A local average in the repulsive lattice gas on the square lattice

The infinite square lattice has a site at each integer (x,y). Bonds join sites that differ by (1,0) or (0,1). Each site holds n = 0 or 1 particles. The Boltzmann weight has a factor (3/5)^(nᵢnⱼ) for each bond and 6^nᵢ for each site. Bound ⟨nᵢ⟩ on site (0,0), averaged over the lattice's symmetries, in any periodic Gibbs state.

Bounds are rounded outwards (lower ones down, upper ones up), and the gaps between them come from the printed numbers.

Averaging over lattice symmetries keeps a state Gibbs. In a Gibbs state any finite set of free sites has Boltzmann probabilities given its boundary (the Dobrushin–Lanford–Ruelle equations), but the boundary's distribution is unknown. So any quantity's average lies between its least and greatest conditional mean, and terms that average to zero by symmetry may be added to it first. The tables give these conditional means, with one boundary state for each distinct row of means, and in each ⟨X⟩ is the wanted average.

Let site 0 = (0,0) be free, with the boundary 1 = (1,0), 2 = (−1,0), 3 = (0,1), 4 = (0,−1). Take X = n₀ and Y = (n₁ + n₂ + n₃ + n₄)/4. By symmetry ⟨X⟩ = ⟨Y⟩.
boundary | odds 0:1 | X | Y | X − (13/44)(X − Y) | X − (10/31)(X − Y)
0000 | 1:6 | 6/7 | 0 | 0.604 | 0.581
0001 | 5:18 | 18/23 | 1/4 | 0.625 | 0.611
0011 | 25:54 | 54/79 | 1/2 | 0.629 | 1529/2449
0111 | 125:162 | 162/287 | 3/4 | 0.619 | 0.624
1111 | 625:486 | 0.43744 | 1 | 0.60365 | 0.619
X − (13/44)(X − Y) is least at 1111, so ⟨X⟩ ≥ 0.6036. X − (10/31)(X − Y) is greatest at 0011, so ⟨X⟩ ≤ 1529/2449.

Let sites 0 = (0,0) and 1 = (0,1) be free, with the boundary 2 = (1,0), 3 = (−1,0), 4 = (0,−1), 5 = (1,1), 6 = (−1,1), 7 = (0,2). Take X = (n₀ + n₁)/2, Y = (n₂ + n₃ + n₄ + n₅ + n₆ + n₇)/6, V = n₀n₁ and W = (n₀n₂ + n₀n₃ + n₀n₄ + n₁n₅ + n₁n₆ + n₁n₇ + n₂n₅ + n₃n₆)/8. By symmetry ⟨X⟩ = ⟨Y⟩ and ⟨V⟩ = ⟨W⟩.
boundary | odds 00:01:10:11 | X | Y | V | W | X − (5/18)(X − Y) + (2/33)(V − W) | X − (7/30)(X − Y)
000000 | 5:30:30:108 | 138/173 | 0 | 108/173 | 0 | 0.614 | 0.612
000001 | 25:90:150:324 | 444/589 | 1/6 | 324/589 | 0.088 | 0.619 | 0.617
000011 | 125:270:750:972 | 0.700 | 1/3 | 0.459 | 0.147 | 0.617 | 0.614
000111 | 625:810:3750:2916 | 0.6414 | 1/2 | 0.3600 | 0.1725 | 0.61349 | 0.608
001001 | 125:450:450:972 | 0.7121 | 1/3 | 0.4867 | 0.1780 | 0.626 | 0.6237
001011 | 625:1350:2250:2916 | 0.660 | 1/2 | 0.408 | 0.240 | 0.626 | 0.623
001111 | 3125:4050:11250:8748 | 0.603 | 2/3 | 0.322 | 0.269 | 0.624 | 0.618
010010 | 125:450:450:972 | 0.7121 | 1/3 | 0.4867 | 0.3030 | 0.618 | 0.6237
010011 | 625:1350:2250:2916 | 0.660 | 1/2 | 0.408 | 0.365 | 0.618 | 0.623
010111 | 3125:4050:11250:8748 | 0.6035 | 2/3 | 0.3219 | 0.3936 | 0.617 | 0.618
011011 | 3125:6750:6750:8748 | 0.6108 | 2/3 | 0.3448 | 0.4304 | 0.621 | 0.62384
011101 | 3125:6750:6750:8748 | 0.6108 | 2/3 | 0.3448 | 0.3054 | 0.629 | 0.62384
011111 | 15625:20250:33750:26244 | 0.555 | 5/6 | 0.274 | 0.463 | 0.621 | 0.620
110110 | 3125:6750:6750:8748 | 0.6108 | 2/3 | 0.3448 | 0.5554 | 0.614 | 0.62384
110111 | 15625:20250:33750:26244 | 0.5554 | 5/6 | 0.2737 | 0.5883 | 0.614 | 0.620
111111 | 78125:101250:101250:78732 | 0.501 | 1 | 0.219 | 0.626 | 0.615 | 0.617
X − (5/18)(X − Y) + (2/33)(V − W) is least at 000111, so ⟨X⟩ ≥ 0.6134. X − (7/30)(X − Y) is greatest at 011011, 011101 and 110110, so ⟨X⟩ ≤ 0.6239.

Let sites 0 = (0,0), 1 = (1,0) and 2 = (0,1) be free, with the boundary 3 = (−1,0), 4 = (0,−1), 5 = (2,0), 6 = (1,1), 7 = (1,−1), 8 = (−1,1), 9 = (0,2). Take X = n₀, Y = (n₃ + n₄)/2 and V = (n₁ + n₂)/2. By symmetry ⟨X⟩ = ⟨Y⟩ and ⟨X⟩ = ⟨V⟩.
boundary | X | Y | V | X − (10/69)(X − Y) − (8/47)(X − V) | X − (4/25)(X − Y) − (2/13)(X − V)
0000000 | 0.722 | 0 | 0.803 | 0.631 | 0.619
0000001 | 474/649 | 0 | 0.7565 | 0.629 | 0.618
0000011 | 0.7413 | 0 | 0.6986 | 0.627 | 0.616
0000101 | 0.739 | 0 | 0.709 | 0.627 | 0.616
0000111 | 0.750 | 0 | 0.651 | 0.624 | 0.615
0001011 | 0.7614 | 0 | 0.5875 | 0.621 | 0.613
0001101 | 0.760 | 0 | 0.593 | 0.621 | 0.613
0001111 | 0.7714 | 0 | 0.5291 | 0.618 | 0.611
0011111 | 0.7824 | 0 | 0.4651 | 0.6150 | 0.608
0100000 | 0.6086 | 1/2 | 0.8118 | 0.627 | 0.622
0100001 | 0.619 | 1/2 | 0.766 | 0.627 | 0.6226
0100011 | 0.6322 | 1/2 | 0.7091 | 0.626 | 0.6229
0100101 | 0.6295 | 1/2 | 0.7203 | 0.626 | 0.6227
0100111 | 0.64246 | 1/2 | 0.66300 | 0.625 | 0.6228
0101011 | 0.6569 | 1/2 | 0.5993 | 0.624 | 0.6229
0101101 | 0.655 | 1/2 | 0.606 | 0.624 | 0.6227
0101111 | 0.66943 | 1/2 | 0.54163 | 0.623 | 0.6227
0111111 | 0.683 | 1/2 | 0.478 | 0.622 | 0.622
1100000 | 0.4826 | 1 | 0.8212 | 0.6152 | 0.617
1100001 | 0.4937 | 1 | 0.7770 | 0.6153 | 0.618
1100011 | 0.5077 | 1 | 0.7212 | 0.6154 | 0.619
1100101 | 0.5048 | 1 | 0.7326 | 0.6153 | 0.619
1100111 | 0.519 | 1 | 0.676 | 0.6154 | 0.620
1101011 | 0.5346 | 1 | 0.6131 | 0.6154 | 0.621
1101101 | 0.5328 | 1 | 0.6201 | 0.6154 | 0.621
1101111 | 0.5485 | 1 | 0.5565 | 0.6153 | 0.622
1111111 | 0.56422 | 1 | 0.49280 | 0.6152 | 0.6230
X − (10/69)(X − Y) − (8/47)(X − V) is least at 0011111, so ⟨X⟩ ≥ 0.6150. X − (4/25)(X − Y) − (2/13)(X − V) is greatest at 1111111, so ⟨X⟩ ≤ 0.6230.

Using every such identity gives a linear program for the boundary states' probabilities. Each row below adds one set of free sites, which replaces any that it contains. Gaps are relative to |⟨nᵢ⟩|, which is 0.620 at the last row's midpoint.
region added | unknowns | ⟨nᵢ⟩ ≥ | ⟨nᵢ⟩ ≤ | gap | time
each single site | 6 | 0.603 | 0.625 | 3.5% | <0.01 s
(0,0), (0,1) | 24 | 0.6185 | 0.6221 | 0.58% | 0.01 s
(0,0), (1,0), (0,1) | 72 | 0.6197 | 0.6212 | 0.24% | 0.04 s
(0,0), (0,1), (0,2) | 156 | 0.61985 | 0.62075 | 0.15% | 0.1 s
(0,0), (1,0), (0,1), (1,1) | 127 | 0.61985 | 0.62074 | 0.14% | 0.07 s
(1,−1), (0,0), (1,0), (2,0), (1,1) | 94 | 0.61985 | 0.62069 | 0.14% | 0.07 s
(1,−1), (0,0), (1,0), (2,0), (0,1), (1,1) | 272 | 0.62030 | 0.62052 | 0.035% | 0.7 s
(1,−1), (2,−1), (0,0), (1,0), (2,0), (0,1), (1,1) | 288 | 0.62031 | 0.62049 | 0.029% | 1 s
(1,−1), (0,0), (1,0), (2,0), (0,1), (1,1), (2,1), (1,2) | 576 | 0.620369 | 0.620466 | 0.016% | 6 s

In row 6, the range is [0.5280, 0.6832] from one region and its own symmetries alone, [0.6196, 0.6209] with identities between single sites and [0.6198, 0.6208] with those between pairs. The largest shifts, in total variation, that each neighbour alone can cause in a site's distribution sum to as much as 4×0.127 = 0.508, so Dobrushin's criterion proves the Gibbs state unique. With the weight (3/5)^(nᵢnⱼ) changed to w^(nᵢnⱼ), row 6 gives [0.4146, 0.4388] at w = 1/4, [0.4952, 0.4957] at w = 2/5, [0.7205, 0.7207] at w = 3/4 and [0.7724, 0.7725] at w = 5/6.